The equation of state of the Hubbard model on a chain with pentagons and four sites per cell

Spin-½ electrons move on an infinite one-dimensional lattice with sites A, B, C and D in each cell. Each cell's bonds, with the far end's cell offset in brackets, are of four types:
  α: A–B
  β: A–C, A–C(1)
  γ: A–D
  δ: D–D(1)
Coordination numbers are 4 for A, 1 for B, 2 for C, and 3 for D.

  H = −Σ_bonds t T_ij + Σ_sites U d_i,

with T_ij = Σ_σ (c†_iσ c_jσ + h.c.), n_i = n_i↑ + n_i↓ and d_i = n_i↑ n_i↓. Here t = 1 and U = 5. Let e(n) be the ground-state energy per site at n electrons per site. What do bounds on it prove about the chemical potential, the charge gap at n = 3/2 and phase separation?

Bounds are rounded outwards (lower ones down, upper ones up), and the lines' intercepts down. Percentages come from the printed numbers.

Lower bounds come from Anderson's argument. In a symmetry-averaged state equivalent terms have equal means, so one cell of H − μ Σ n_i has the same mean as any cluster operator h with the same total coefficient for each type of term. That mean is at least the lowest level of h over all particle numbers, or the sum of these if several clusters share h. The coefficients are optimized on the sites A0 B0 C0 D0 (I) and A0 D0 C1 D1 (II), and then on D0 A1 B1 C1 D1 C2 D2, there with T_ij and S_i·S_j allowed on further pairs (S_i the spin at i), in 0.7 s a point. Sites are named by position, so B1 is site B of cell 1. Upper bounds are from matrix-product states of bond dimension up to 56. The gap between the two is given relative to the energy that the upper bound gains over uncorrelated sites, filled at random so as to minimize just the on-site terms.

At n = 3/2, with sites numbered from 1 as listed, the coefficients on four sites, at μ = 5.92, round to
  h on I = −T_12 − 1.11 T_13 − 0.1 T_14 + 2.83 d_1 + 5 d_2 + 2.98 d_3 − 0.19 d_4 − 3.61 n_1 − 5.92 n_2 − 3.78 n_3 + 0.09 n_4.
  h on II = −0.89 T_13 − 0.9 T_12 − T_24 + 2.17 d_1 + 2.02 d_3 + 3.9 d_2 + 1.29 d_4 − 2.31 n_1 − 2.14 n_3 − 4.57 n_2 − 1.44 n_4.
With 0, 1, 2, … electrons the lowest levels are about 0.00, −6.36, −11.37, −14.88, −16.41, −16.513, −16.505, −16.505, −15.82 on I; 0.00, −5.15, −8.73, −11.12, −13.09, −13.499, −13.499, −12.73, −11.54 on II. The proved minima give e ≥ [−16.5127 − 13.4993 + 5.92 × 6]/4 = 1.377. A separate certificate, not shown, has less rounded coefficients, and its own minima over all particle numbers give 1.379.

The table's other lower bounds, including all those on 7 sites, come from separate certificates that are not shown. Unless stated otherwise, what follows uses the better lower bound in each row. Each certificate holds at every density, as a line of slope μ below e(n).
n | lower bound, 4 sites | lower bound, 7 sites | upper bound | uncorrelated sites | gap | the better bound's line
1/8 | −0.360 | −0.360 | −0.334 | 0 | 7.8% | −0.001 − 2.877n
1/4 | −0.684 | −0.662 | −0.582 | 0 | 14% | −0.07 − 2.371n
1/2 | −1.121 | −0.925 | −0.807 | 0 | 15% | −0.614 − 0.623n
3/4 | −1.159 | −0.904 | −0.782 | 0 | 16% | −1.338 + 0.578n
1 | −0.947 | −0.626 | −0.516 | 0 | 21% | −2.965 + 2.339n
5/4 | 0.091 | 0.329 | 0.439 | 1.250 | 14% | −5.068 + 4.317n
3/2 | 1.379 | 1.538 | 1.633 | 2.500 | 11% | −7.41 + 5.965n
13/8 | 2.171 | 2.329 | 2.394 | 3.125 | 8.9% | −8.034 + 6.377n
7/4 | 3.066 | 3.151 | 3.200 | 3.750 | 8.9% | −9.22 + 7.069n
Exactly, e(0) = 0 and e(2) = 5.

Since e is convex, its slopes on either side of n lie between those of any chords to a lower and a higher density. The best chords give:
  n = 1/8: μ ≥ (−0.360 − 0)/0.125 ≥ −2.88 and μ ≤ (−0.582 + 0.360)/0.125 ≤ −1.77
  n = 1/4: μ ≥ (−0.662 + 0.334)/0.125 ≥ −2.63 and μ ≤ (−0.807 + 0.662)/0.25 ≤ −0.58
  n = 1/2: μ ≥ (−0.925 + 0.582)/0.25 ≥ −1.38 and μ ≤ (−0.782 + 0.925)/0.25 ≤ 0.58
  n = 3/4: μ ≥ (−0.904 + 0.807)/0.25 ≥ −0.39 and μ ≤ (−0.516 + 0.904)/0.25 ≤ 1.56
  n = 1: μ ≥ (−0.626 + 0.782)/0.25 ≥ 0.62 and μ ≤ (0.439 + 0.626)/0.25 ≤ 4.26
  n = 5/4: μ ≥ (0.329 + 0.516)/0.25 ≥ 3.38 and μ ≤ (1.633 − 0.329)/0.25 ≤ 5.22
  n = 3/2: μ ≥ (1.538 − 0.439)/0.25 ≥ 4.39 and μ ≤ (3.200 − 1.538)/0.25 ≤ 6.65
  n = 13/8: μ ≥ (2.329 − 1.633)/0.125 ≥ 5.56 and μ ≤ (3.200 − 2.329)/0.125 ≤ 6.97
  n = 7/4: μ ≥ (3.151 − 1.633)/0.25 ≥ 6.07 and μ ≤ (5 − 3.151)/0.25 ≤ 7.40
The charge gap at n = 3/2, the jump of the slope, is at most 6.65 − 4.39 = 2.26. Chords cannot show that it is positive.

If two densities coexist, e is linear between them. That rules out these pairs, and any that enclose them:
  0 and 1/4: mixed with weights 1/2 and 1/2, they have energy at least −0.331, but e(1/8) ≤ −0.334;
  1/8 and 1/2: mixed with weights 2/3 and 1/3, they have energy at least −0.549, but e(1/4) ≤ −0.582;
  1/4 and 3/4: mixed with weights 1/2 and 1/2, they have energy at least −0.783, but e(1/2) ≤ −0.807;
  1/2 and 1: mixed with weights 1/2 and 1/2, they have energy at least −0.776, but e(3/4) ≤ −0.782;
  3/4 and 5/4: mixed with weights 1/2 and 1/2, they have energy at least −0.288, but e(1) ≤ −0.516;
  1 and 3/2: mixed with weights 1/2 and 1/2, they have energy at least 0.456, but e(5/4) ≤ 0.439;
  5/4 and 13/8: mixed with weights 1/3 and 2/3, they have energy at least 1.662, but e(3/2) ≤ 1.633;
  13/8 and 2: mixed with weights 2/3 and 1/3, they have energy at least 3.219, but e(7/4) ≤ 3.200.

At a given μ the density minimizes e − μn. A line a + sn and a trial value Φ of e − μn then require a + (s − μ)n ≤ Φ.
  At μ = −1 the state with n = 1/4 reaches −0.332, so n ≥ (−0.332 + 0.070)/(−2.371 + 1) ≥ 0.19 and n ≤ (−0.332 + 1.338)/(0.578 + 1) ≤ 0.64.
  At μ = 1 the state with n = 3/4 reaches −1.532, so n ≥ (−1.532 + 0.614)/(−0.623 − 1) ≥ 0.56 and n ≤ (−1.532 + 5.068)/(4.317 − 1) ≤ 1.07.
  At μ = 3 the state with n = 1 reaches −3.516, so n ≥ (−3.516 + 1.338)/(0.578 − 3) ≥ 0.89 and n ≤ (−3.516 + 5.068)/(4.317 − 3) ≤ 1.18.
  At μ = 5 the state with n = 3/2 reaches −5.867, so n ≥ (−5.867 + 5.068)/(4.317 − 5) ≥ 1.16 and n ≤ (−5.867 + 8.034)/(6.377 − 5) ≤ 1.58.